Intermediate Hamiltonians for a hollow exponential well

In the continuum in three dimensions, H = −∇² + V(r) (ħ = 1, mass ½), with V(r) = −30r e^(−r). Bound the lowest level E with ℓ = 0 and with ℓ = 1, by splitting off a solvable Coulomb Hamiltonian H₀ and projecting the rest on N functions. Errors, in brackets, are relative to the binding energy.

Bounds are rounded outwards (lower ones down, upper ones up), and the Sturmians' κ and Z in the safe direction. Errors come from the printed numbers.

Write H = H₀ + W with W > 0. By Cauchy–Schwarz, W ≥ Σ|i⟩(B⁻¹)ᵢⱼ⟨j| for any N functions, where Bᵢⱼ = ⟨i|1/W|j⟩. Bazley takes H₀'s lowest eigenstates, so the levels are bounded below by those of an N×N matrix, but capped at the first level of H₀ that is left out. Ritz's upper bound uses ⟨i|W|j⟩ in place of B⁻¹. Integrals and eigenvalues are enclosed in interval arithmetic, and errors are measured from the middle of a validated node count's interval. The tables give that matrix's lowest eigenvalue, the cap, and the resulting bounds.

For ℓ = 0, −8.6840569 < E < −8.6840568, and the next level is between −4.787 and −4.786. The base potential −17/r leaves W = 17/r − 30r e^(−r). H₀'s levels begin −72.25, −289/16 and −289/36, and its first two reduced radial functions are r e^(−17r/2) and (1 − 17r/4)r e^(−17r/4). In the first, ⟨1/W⟩ ≈ 0.01145378, whose inverse 87.3074 replaces ⟨W⟩ = 818159/5832 ≈ 140.288. For N = 2, with normalized functions, B ≈ [[0.01145378, −0.006074998], [−0.006074998, 0.1093324]] and B⁻¹ ≈ [[89.9586, 4.99850], [4.99850, 9.42416]].
N | matrix's lowest | cap | lower | Ritz | lower, next level
1 | 15.06 | −289/16 | −18.07 (108%) | 68.1 (884%) | −18.1 (278%)
2 | −9.555 | −289/36 | −9.56 (10%) | −5.01 (42%) | −8.03 (68%)
3 | −8.836 | −289/64 | −8.84 (1.8%) | −8.650 (0.39%) | −6.17 (29%)
4 | −8.7244 | −2.89 | −8.725 (0.47%) | −8.671 (0.15%) | −5.85 (22%)
6 | −8.7039 | −289/196 | −8.704 (0.23%) | −8.6744 (0.11%) | −5.50 (15%)
The cap sets the lower bound on E at N = 1.

The deeper base −41/r, tuned for N = 6, has the levels −420.25, −1681/16 and −1681/36. In its lowest state, ⟨1/W⟩ ≈ 0.001798296, whose inverse 556.082 replaces ⟨W⟩ = 144954311/172872 ≈ 838.507. For N = 2, with normalized functions, B ≈ [[0.001798296, −0.0006895511], [−0.0006895511, 0.007630991]] and B⁻¹ ≈ [[576.041, 52.0522], [52.0522, 135.748]].
N | matrix's lowest | cap | lower | Ritz | lower, next level
1 | 135.8 | −1681/16 | −105.1 (1110%) | 419 (4920%) | −106 (2110%)
2 | 11.86 | −1681/36 | −46.7 (438%) | 20.3 (334%) | −46.7 (876%)
3 | −4.708 | −1681/64 | −26.3 (203%) | −2.77 (68%) | −26.3 (449%)
4 | −8.377 | −16.81 | −16.81 (94%) | −8.03 (7.5%) | −16.9 (253%)
6 | −8.69001 | −1681/196 | −8.6901 (0.070%) | −8.6797 (0.050%) | −8.58 (79%)
The cap sets the lower bound on E at N = 1, 2, 3 and 4.

Bound Coulomb states are not complete, but the Sturmians Sₙ, which are r e^(−κr) times Laguerre polynomials orthonormal in the weight 1/r, are. With a base −Z/r, they make H₀ + κ² diagonal, with entries 2κ(n + 1) − Z for n = 0, 1, …. Projecting W on Sₙ/r then proves E ≥ −κ² if that diagonal plus B⁻¹ is positive, and no omitted entry is negative. Any Z ≥ 17 keeps W positive, and Z is taken about as large as the omitted entries allow. The Ritz column uses its own κ, at which −κ² is its result. For N = 1, κ = 4.25 and Z = 17 give the entries −8.5 and 0, and B⁻¹ ≈ 15.0827 lifts the first to 6.6. For N = 2, κ = 2.972 and Z = 17.7 give the entries −11.756, −5.812 and 0.132. Then B ≈ [[0.07120232, −0.02377093], [−0.02377093, 0.1311516]], and the sum [[3.19305, 2.70948], [2.70948, 2.30385]] has determinant 0.015.
N | κ | Z | lower | Sturmian Ritz | time
1 | 4.25 | 17 | −18.07 (108%) | −4.53 (48%) | 50 ms
2 | 2.972 | 17.7 | −8.84 (1.8%) | −7.50 (14%) | 0.1 s
3 | 2.9491 | 23.5 | −8.698 (0.16%) | −8.590 (1.1%) | 0.2 s
4 | 2.94715 | 29 | −8.6857 (0.019%) | −8.665 (0.22%) | 0.2 s
6 | 2.9468767 | 41 | −8.684083 (0.00030%) | −8.6830 (0.012%) | 0.4 s
From below, four Sturmians beat the best result with six bound states.

For ℓ = 1, −7.1225697 < E < −7.1225696, and the next level is between −3.494 and −3.493. With the base −17/r, H₀'s levels begin −289/16, −289/36 and −289/64, and its first two reduced radial functions are r²e^(−17r/4) and (1 − 17r/12)r²e^(−17r/6). In the first, ⟨1/W⟩ ≈ 0.0748142, whose inverse 13.3664 replaces ⟨W⟩ ≈ 27.0709. For N = 2, with normalized functions, B ≈ [[0.0748142, −0.112408], [−0.112408, 1.00319]] and B⁻¹ ≈ [[16.0723, 1.80091], [1.80091, 1.19861]].
N | matrix's lowest | cap | lower | Ritz | lower, next level
1 | −4.696 | −289/36 | −8.03 (13%) | 9.1 (228%) | −8.03 (130%)
2 | −7.426 | −289/64 | −7.43 (4.3%) | −6.97 (2.1%) | −4.52 (29%)
3 | −7.398 | −2.89 | −7.40 (3.9%) | −7.01 (1.6%) | −3.70 (5.9%)
4 | −7.361 | −289/144 | −7.37 (3.5%) | −7.043 (1.1%) | −3.66 (4.8%)
6 | −7.325 | −289/256 | −7.33 (2.9%) | −7.064 (0.82%) | −3.63 (3.9%)
The cap sets the lower bound on E at N = 1.

The deeper base −39/r, tuned for N = 6, has the levels −95.0625, −42.25 and −1521/64. In its lowest state, ⟨1/W⟩ ≈ 0.00698343, whose inverse 143.196 replaces ⟨W⟩ ≈ 184.427. For N = 2, with normalized functions, B ≈ [[0.00698343, −0.00286353], [−0.00286353, 0.0206355]] and B⁻¹ ≈ [[151.836, 21.0698], [21.0698, 51.3840]].
N | matrix's lowest | cap | lower | Ritz | lower, next level
1 | 48.13 | −42.25 | −42.3 (494%) | 89.4 (1360%) | −42.3 (1110%)
2 | 1.153 | −1521/64 | −23.8 (234%) | 5.5 (177%) | −23.8 (581%)
3 | −6.371 | −15.21 | −15.21 (114%) | −5.63 (21%) | −15.3 (338%)
4 | −7.122411 | −169/16 | −10.57 (48%) | −7.12191 (0.0093%) | −10.57 (203%)
6 | −7.1226191 | −1521/256 | −7.122620 (0.00071%) | −7.122508 (0.00087%) | −5.95 (70%)
The cap sets the lower bound on E at N = 1, 2, 3 and 4.

With Sturmians, the entries are 2κ(n + 2) − Z. For N = 1, κ = 2.84 and Z = 17 give the entries −5.64 and 0.04, and B⁻¹ ≈ 7.05329 lifts the first to 1.4. For N = 2, κ = 2.6751 and Z = 21.4 give the entries −10.6996, −5.3494 and 0.0008. Then B ≈ [[0.08045467, −0.03039303], [−0.03039303, 0.1158695]], and the sum [[3.09684, 3.61886], [3.61886, 4.23024]] has determinant 0.0042.
N | κ | Z | lower | Sturmian Ritz | time
1 | 2.84 | 17 | −8.07 (13%) | −4.97 (30%) | 70 ms
2 | 2.6751 | 21.4 | −7.157 (0.48%) | −6.88 (3.4%) | 0.2 s
3 | 2.66964 | 26.6 | −7.1270 (0.062%) | −7.081 (0.58%) | 0.2 s
4 | 2.669 | 32 | −7.12357 (0.014%) | −7.1139 (0.12%) | 0.4 s
6 | 2.6688219 | 42 | −7.122611 (0.00058%) | −7.12237 (0.0028%) | 0.6 s
From below, six Sturmians beat the best result with six bound states.